A bound from hypervirial identities for a linear-plus-quadratic potential in two dimensions

(a) A particle in two dimensions has H = −∇² + V with V = 4r² + 4r (ħ²/2m = 1). E₀ is its lowest energy. Bound E₀ from below using only the relations between the moments of an eigenstate.
(b) E₀ is its lowest energy with angular momentum ℓ = 1. The rest is as in (a).
(c) E₀ is its lowest energy with angular momentum ℓ = 2. The rest is as in (a).

Bounds are rounded outwards (lower ones down, upper ones up). Gaps and percentages come from the rounded numbers as printed.

(a) The ground state has no node, so work among radial states. Here ∇²ψ = ψ″ + ψ′/r, with weight r.

In an eigenstate the commutator of H with rⁿ⁺¹ d/dr averages to zero. Eliminating ψ′² by the equation of motion leaves E⟨rⁿ⟩ = ⟨rⁿV + rⁿ⁺¹V′/(2n + 2)⟩ − (n³/(4(n + 1)))⟨rⁿ⁻²⟩. A combination of these reads E⟨w⟩ = ⟨wU⟩, and if its weight w(r) is positive then E ≥ inf U.

Here
  n = 0: E = ⟨8r² + 6r⟩
  n = 1: E⟨r⟩ = ⟨6r³ + 5r² − 1/(8r)⟩
  n = 2: E⟨r²⟩ = ⟨16r⁴/3 + 14r³/3 − 2/3⟩
The weight w = r² − 7r/4 + 1 = (r − 1)² + r/4 gives wU = 16r⁴/3 − 35r³/6 − 3r²/4 + 6r − 2/3 + 7/(32r), and
  r(4r² − 7r + 4)(U − 17/8) = 64r⁵/3 − 70r⁴/3 − 23r³/2 + 311r²/8 − 67r/6 + 7/8 = (r − 1/6)²[(r − 1)²(64r/3 + 115/6) + (r − 7/2)² + 1/12] + 113r⁴/18 + 119r³/27 ≥ 0
so E₀ ≥ 17/8 = 2.125.

Add
  n = 3: E⟨r³⟩ = ⟨5r⁵ + 9r⁴/2 − 27r/16⟩
The weight w = r³ − r² − r/6 + 1/3 = (r − 3/4)²(r + 1/2) + r/48 + 5/96 gives wU = 5r⁵ − 5r⁴/6 − 17r³/3 + 11r²/6 + 5r/16 + 2/3 + 1/(48r), and
  r(6r³ − 6r² − r + 2)(U − 17/6) = 30r⁶ − 5r⁵ − 51r⁴ + 28r³ + 113r²/24 − 5r/3 + 1/8 = (r − 1/8)²[(r − 4/5)²(30r² + 101r/2 + 1721/160) + 7r/50 + 279/250] + 8081r²/6144 + 73r/768 ≥ 0
so E₀ ≥ 17/6 > 2.833.

Upper bound. The mean energy of any trial state is at least E₀. The state ψ = e^(−a²r²/2) has ⟨rⁿ⁺²⟩/⟨rⁿ⟩ = (n + 2)/(2a²) and ⟨r⟩ = √π/(2a), and kinetic energy a². So ⟨H⟩ = a² + 4/a² + 2√π/a, which has a minimum near a = 1.62, and a = 5/3 gives E₀ ≤ 25/9 + 36/25 + 6√π/5 = 949/225 + 6√π/5 < 6.345.

So 2.833 ≤ E₀ ≤ 6.345, a gap of 55% of the zero-point energy. Numerically (uncertified) E₀ ≈ 6.3321. On the same scale the lower bounds 2.125 and 2.833 miss it by 66% and 55%, and the upper by 0.20%.

(b) Writing ψ = re^(iθ)f(r) makes f a radial function in 4 dimensions, with ∇²f = f″ + 3f′/r and weight r³.

Eliminating f′² by the equation of motion leaves E⟨rⁿ⟩ = ⟨rⁿV + rⁿ⁺¹V′/(2n + 2)⟩ − (n(n − 2)(n + 2)/(4(n + 1)))⟨rⁿ⁻²⟩.

Here
  n = 1: E⟨r⟩ = ⟨6r³ + 5r² + 3/(8r)⟩
The weight w = r gives wU = 6r³ + 5r² + 3/(8r), and
  r²(U − 31/6) = 6r⁴ + 5r³ − 31r²/6 + 3/8 = (r − 5/12)²(6r² + 10r + 17/8) + 5r/144 + 7/1152 ≥ 0
so E₀ ≥ 31/6 > 5.166.

Add
  n = 2: E⟨r²⟩ = ⟨16r⁴/3 + 14r³/3⟩
  n = 3: E⟨r³⟩ = ⟨5r⁵ + 9r⁴/2 − 15r/16⟩
The weight w = r³ − 7r²/3 + 5r/3 = r(r − 7/6)² + 11r/36 gives wU = 5r⁵ − 143r⁴/18 − 8r³/9 + 25r²/3 − 15r/16 + 5/(8r), and
  r²(3r² − 7r + 5)(U − 6) = 15r⁶ − 143r⁵/6 − 62r⁴/3 + 67r³ − 525r²/16 + 15/8 = r(r − 1/2)²[(r − 1)²(15r + 1453/72) + (71/72)(r − 4)²] + (275/24)(r − 2/5)² + 17r/96 + 1/24 ≥ 0
so E₀ ≥ 6.

Upper bound. The state f = e^(−a²r²/2) has ⟨rⁿ⁺²⟩/⟨rⁿ⟩ = (n + 4)/(2a²) and ⟨r⟩ = 3√π/(4a), and kinetic energy 2a². So ⟨H⟩ = 2a² + 8/a² + 3√π/a, which has a minimum near a = 1.57, and a = 3/2 gives E₀ ≤ 9/2 + 32/9 + 2√π = 145/18 + 2√π < 11.601.

So 6.000 ≤ E₀ ≤ 11.601, a gap of 48% of the height above the bottom of the well. Numerically (uncertified) E₀ ≈ 11.5585. On the same scale the lower bounds 5.166 and 6.000 miss it by 55% and 48%, and the upper by 0.37%.

(c) Writing ψ = r²e^(2iθ)f(r) makes f a radial function in 6 dimensions, with ∇²f = f″ + 5f′/r and weight r⁵.

Eliminating f′² by the equation of motion leaves E⟨rⁿ⟩ = ⟨rⁿV + rⁿ⁺¹V′/(2n + 2)⟩ − (n(n − 4)(n + 4)/(4(n + 1)))⟨rⁿ⁻²⟩.

Here
  n = 1: E⟨r⟩ = ⟨6r³ + 5r² + 15/(8r)⟩
The weight w = r gives wU = 6r³ + 5r² + 15/(8r), and
  r²(U − 61/6) = 6r⁴ + 5r³ − 61r²/6 + 15/8 = (r − 2/3)²(6r² + 13r + 7/2) + (r − 5/9)² + 7/648 ≥ 0
so E₀ ≥ 61/6 > 10.166.

Upper bound. The state f = e^(−a²r²/2) has ⟨rⁿ⁺²⟩/⟨rⁿ⟩ = (n + 6)/(2a²) and ⟨r⟩ = 15√π/(16a), and kinetic energy 3a². So ⟨H⟩ = 3a² + 12/a² + 15√π/(4a), which has a minimum near a = 1.55, and a = 3/2 gives E₀ ≤ 27/4 + 16/3 + 5√π/2 = 145/12 + 5√π/2 < 16.515.

So 10.166 ≤ E₀ ≤ 16.515, a gap of 39% of the height above the bottom of the well. Numerically (uncertified) E₀ ≈ 16.4874. On the same scale the lower bound misses it by 38%, and the upper by 0.17%.